Handy–Bessis bounds for the potential 8/r⁴ − 1/r³ − 3/r − 0.5r³ + 0.5r⁴ + 2r⁶ (two dimensions, ℓ = 3)

A particle in two dimensions has H = ½p² + V(r), with V = 8/r⁴ − 1/r³ − 3/r − 0.5r³ + 0.5r⁴ + 2r⁶ and ħ = m = 1. Its angular momentum is ℓ = 3. Bound the lowest level of this sector, E₀.

Bounds, including derived ones, are rounded outwards (lower ones down, upper ones up). Widths and widening factors come from the printed numbers, and keep two significant digits.

The reduced radial function u obeys −0.5u″ + Uu = Eu, with U = 8r⁻⁴ − r⁻³ + 4.375r⁻² − 3r⁻¹ − 0.5r³ + 0.5r⁴ + 2r⁶, and vanishes at the origin faster than any power. The lowest state has no node, so μₜ = ∫rᵗu dr are the moments of a positive measure. For a test function h, (H − E)h = R with
  R = −0.5h″ + (2r⁶ + 0.5r⁴ − 0.5r³ − 3r⁻¹ + 4.375r⁻² − r⁻³ + 8r⁻⁴ − E)h.
At E = E₀, ∫Ru dr = 0. Taking h = rᵗ for any integer t gives
  2μₜ₊₆ + 0.5μₜ₊₄ − 0.5μₜ₊₃ − Eμₜ − 3μₜ₋₁ − 0.125(2t + 5)(2t − 7)μₜ₋₂ − μₜ₋₃ + 8μₜ₋₄ = 0
With μ₀ = 1, in terms of E, μ₁, μ₋₁, μ₂, μ₋₂, μ₃, μ₋₃, μ₄, μ₋₄ and μ₅,
  μ₆ = (8E + 24μ₋₁ − 35μ₋₂ + 4μ₃ + 8μ₋₃ − 4μ₄ − 64μ₋₄)/16
  μ₋₅ = (8Eμ₋₁ + 4μ₂ + 24μ₋₂ − 4μ₃ − 27μ₋₃ + 8μ₋₄ − 16μ₅)/64
  μ₇ = (24 + 8Eμ₁ − 35μ₋₁ + 8μ₋₂ − 64μ₋₃ + 4μ₄ − 4μ₅)/16
  μ₋₆ = (32μ₁ + 8Eμ₋₁ − 28μ₂ + 24μ₋₂ + 64Eμ₋₂ − 4μ₃ + 165μ₋₃ − 128μ₄ − 80μ₋₄ − 16μ₅)/512

Their Hankel matrix must be positive, also when weighted by r. Where that fails, some h has R > 0, which the integral above forbids at E₀. At E = 12,
  h = 7r − 38.54 + 80r⁻¹ − 79r⁻² + 40r⁻³ − 10r⁻⁴ + r⁻⁵
  h″ = 160r⁻³ − 474r⁻⁴ + 480r⁻⁵ − 200r⁻⁶ + 30r⁻⁷
  R = 14r⁷ − 77.08r⁶ + 163.5r⁵ − 180.77r⁴ + 139.27r³ − 99.5r² − 22.5r + 416.48 − 808.255r⁻¹ + 531.8875r⁻² + 121.54r⁻³ − 496.945r⁻⁴ + 672r⁻⁵ − 618.75r⁻⁶ + 319.375r⁻⁷ − 81r⁻⁸ + 8r⁻⁹
R is positive for r > 0, with minimum 0.035 at r ≈ 1.18. As h > 0 too, the local energy E + R/h exceeds E, and E₀ > 12 (Barta).
At E = 28,
  h = 3r² − 29.3r + 113.95 − 225.9r⁻¹ + 250r⁻² − 161r⁻³ + 60r⁻⁴ − 12r⁻⁵ + r⁻⁶
  h″ = 6 − 451.8r⁻³ + 1500r⁻⁴ − 1932r⁻⁵ + 1200r⁻⁶ − 360r⁻⁷ + 42r⁻⁸
  R = 6r⁸ − 58.6r⁷ + 229.4r⁶ − 467.95r⁵ + 571.625r⁴ − 491.925r³ + 273.95r² + 581.9r − 2980.075 + 5816.1625r⁻¹ − 5763.96875r⁻² + 2646.7375r⁻³ + 284.25r⁻⁴ − 1639.575r⁻⁵ + 1831.5r⁻⁶ − 1223.5r⁻⁷ + 475.375r⁻⁸ − 97r⁻⁹ + 8r⁻¹⁰
R is positive for r > 0, with minimum 0.076 at r ≈ 1.56. Here h changes sign at r ≈ 0.709 and 1.63. Kept only where h < 0, so that hR < 0, the test function is a trial state of energy below E, so E₀ < 28.
The table has the best bounds found as more moments are used, each with an exactly checked h. Diagonalization guides the search for E. The interval's width is relative to the first excitation energy in this sector, E₁ − E₀ ≈ 15.9.

moments | matrix size | E₀ | width | seconds
r⁻⁶ to r⁴ | 6 | ≥ 6.6 | — | 0.04
r⁻⁷ to r⁵ | 7 | ≥ 10.4 | — | 0.04
r⁻⁸ to r⁶ | 8 | [10.4, 62.2] | 3.3 | 0.1
r⁻⁹ to r⁷ | 9 | [13.3, 61.6] | 3.0 | 0.1
r⁻¹¹ to r⁹ | 11 | [15.3, 17.6] | 0.14 | 0.1
r⁻¹³ to r¹¹ | 13 | [16.54, 17.04] | 0.031 | 0.2
r⁻¹⁵ to r¹³ | 15 | [16.58, 16.662] | 0.0052 | 0.3
r⁻¹⁷ to r¹⁵ | 17 | [16.6408, 16.653] | 7.7×10⁻⁴ | 0.5
r⁻²¹ to r¹⁹ | 21 | [16.64405, 16.64435] | 1.9×10⁻⁵ | 0.9

With moments from r⁻¹³ to r¹¹: leaving out the matrix weighted by r widens the interval to [15.8, 644.0], by a factor of 1300.

Let E* be the lowest level for ℓ = 4. With test functions h,
  R = −0.5h″ + (2r⁶ + 0.5r⁴ − 0.5r³ − 3r⁻¹ + 7.875r⁻² − r⁻³ + 8r⁻⁴ − E)h
  2μₜ₊₆ + 0.5μₜ₊₄ − 0.5μₜ₊₃ − Eμₜ − 3μₜ₋₁ − 0.125(2t + 7)(2t − 9)μₜ₋₂ − μₜ₋₃ + 8μₜ₋₄ = 0
  μ₆ = (8E + 24μ₋₁ − 63μ₋₂ + 4μ₃ + 8μ₋₃ − 4μ₄ − 64μ₋₄)/16
  μ₋₅ = (8Eμ₋₁ + 4μ₂ + 24μ₋₂ − 4μ₃ − 55μ₋₃ + 8μ₋₄ − 16μ₅)/64
  μ₇ = (24 + 8Eμ₁ − 63μ₋₁ + 8μ₋₂ − 64μ₋₃ + 4μ₄ − 4μ₅)/16
At E = 15,
  h = 5r − 31.044 + 70.6r⁻¹ − 74r⁻² + 39r⁻³ − 10r⁻⁴ + r⁻⁵
  h″ = 141.2r⁻³ − 444r⁻⁴ + 468r⁻⁵ − 200r⁻⁶ + 30r⁻⁷
  R = 10r⁷ − 62.088r⁶ + 143.7r⁵ − 166.022r⁴ + 128.822r³ − 92.3r² − 16.5r + 426.16 − 920.993r⁻¹ + 648.2285r⁻² + 193.419r⁻³ − 646.702r⁻⁴ + 726.925r⁻⁵ − 612.75r⁻⁶ + 314.875r⁻⁷ − 81r⁻⁸ + 8r⁻⁹
R is positive for r > 0, with minimum 0.016 at r ≈ 1.18. Also h > 0, so E* > 15.
Moments from r⁻²¹ to r¹⁹ put E* in [19.55625, 19.55662], and E* − E₀ in [2.91190, 2.91257].